The mixture A₅B in a three-dimensional trap, with Coulomb forces

Five bosons A of mass 1 and one particle B of mass 2 move in ℝ³, each with p²/2m + ½mx² (ħ = ω = 1). A pair at distance r has V = 2/r for AA and V = 3/r for AB. E is the ground-state energy.

Bounds, including those on the pairs' levels, are rounded outwards (lower ones down, upper ones up). The gap and its percentage come from the printed numbers.

The total mass is 5 + 2 = 7. Post's identity makes H − 3/2 a sum of pair terms ½wp² + ½kr² + V, with k = mm′/7 and w = (m + m′)²/(7mm′). Bazley's projection certifies their levels.
pair | number | k | w | √(wk) | first order | level ≥
AA | 10 | 1/7 | 4/7 | 0.2857 | 0.4286 + 1.5958 | 1.5027
AB | 5 | 2/7 | 9/14 | 0.4286 | 0.6429 + 2.7640 | 2.4404
So E ≥ 1.5 + 10 × 1.5027 + 5 × 2.4404 = 28.7290.

The internal kinetic energy of A₅ can be reshared, since any normalized mix of pᵢ − P/N, pⱼ − P′/N′ and two species' relative momentum is conjugate to r, with P and P′ their total momenta. A share s from N bosons of total mass M gives like pairs w = 4s/M, and n unlike pairs √w = Σ√(s(N − 1)²/Mn) + √((M + M′)²/7MM′n). A gives 0.72 (was 5/7) to AA and 0.28 (was 2/7) to AB (0.37 s to optimize).
pair | w, rounded down | √(wk) | first order | level ≥
AA | 0.72 × 4/5 ≥ 0.57600 | 0.28685 | 0.4303 + 1.5926 | 1.5038
AB | [√(0.28 × 16/25) + √(7/50)]² ≥ 0.63598 | 0.42627 | 0.6394 + 2.7714 | 2.4382
Now E ≥ 1.5 + 10 × 1.5038 + 5 × 2.4382 = 28.7290.

From above take exp(−½Σar²), with a = 0.056 for AA and 0.094 for AB. A pair has ⟨r²⟩ = (3/2)R and ⟨1/r⟩ = 2/√(πR), where R is its resistance in a network of conductances a. Modes within A have stiffness 5 × 0.056 + 1 × 0.094 = 0.374. Energies are rounded up.
pair | R | (3/4)a(1/m + 1/m′) | (3/4)kR | ⟨V⟩ | all such pairs
AA | 2/0.374 ≈ 5.3476 | 0.0840 | 0.5730 | 0.9760 | 16.3300
AB | (4/5)/0.374 + 1/0.4700 ≈ 4.2667 | 0.1058 | 0.9143 | 1.6389 | 13.2950
With the centre of mass, E ≤ 31.1250.

So 28.7290 ≤ E ≤ 31.1250. The gap 2.3960 is 13% of the trial state's Σ|⟨V⟩| = 18.0, and resharing gained nothing. Gaussians of the unrounded widths overshoot the reshared levels by totals of 1.2598 for AA and 1.1340 for AB, leaving 0.0022 for the trial state's extra kinetic energy and rounding.

Scaling every V gives:
V for AB | A's share to AB | Post | reshared | upper
0.6/r | 0.27 | 14.244 | 14.244 | 14.461
12/r | 0.28 | 63.153 | 63.152 | 73.134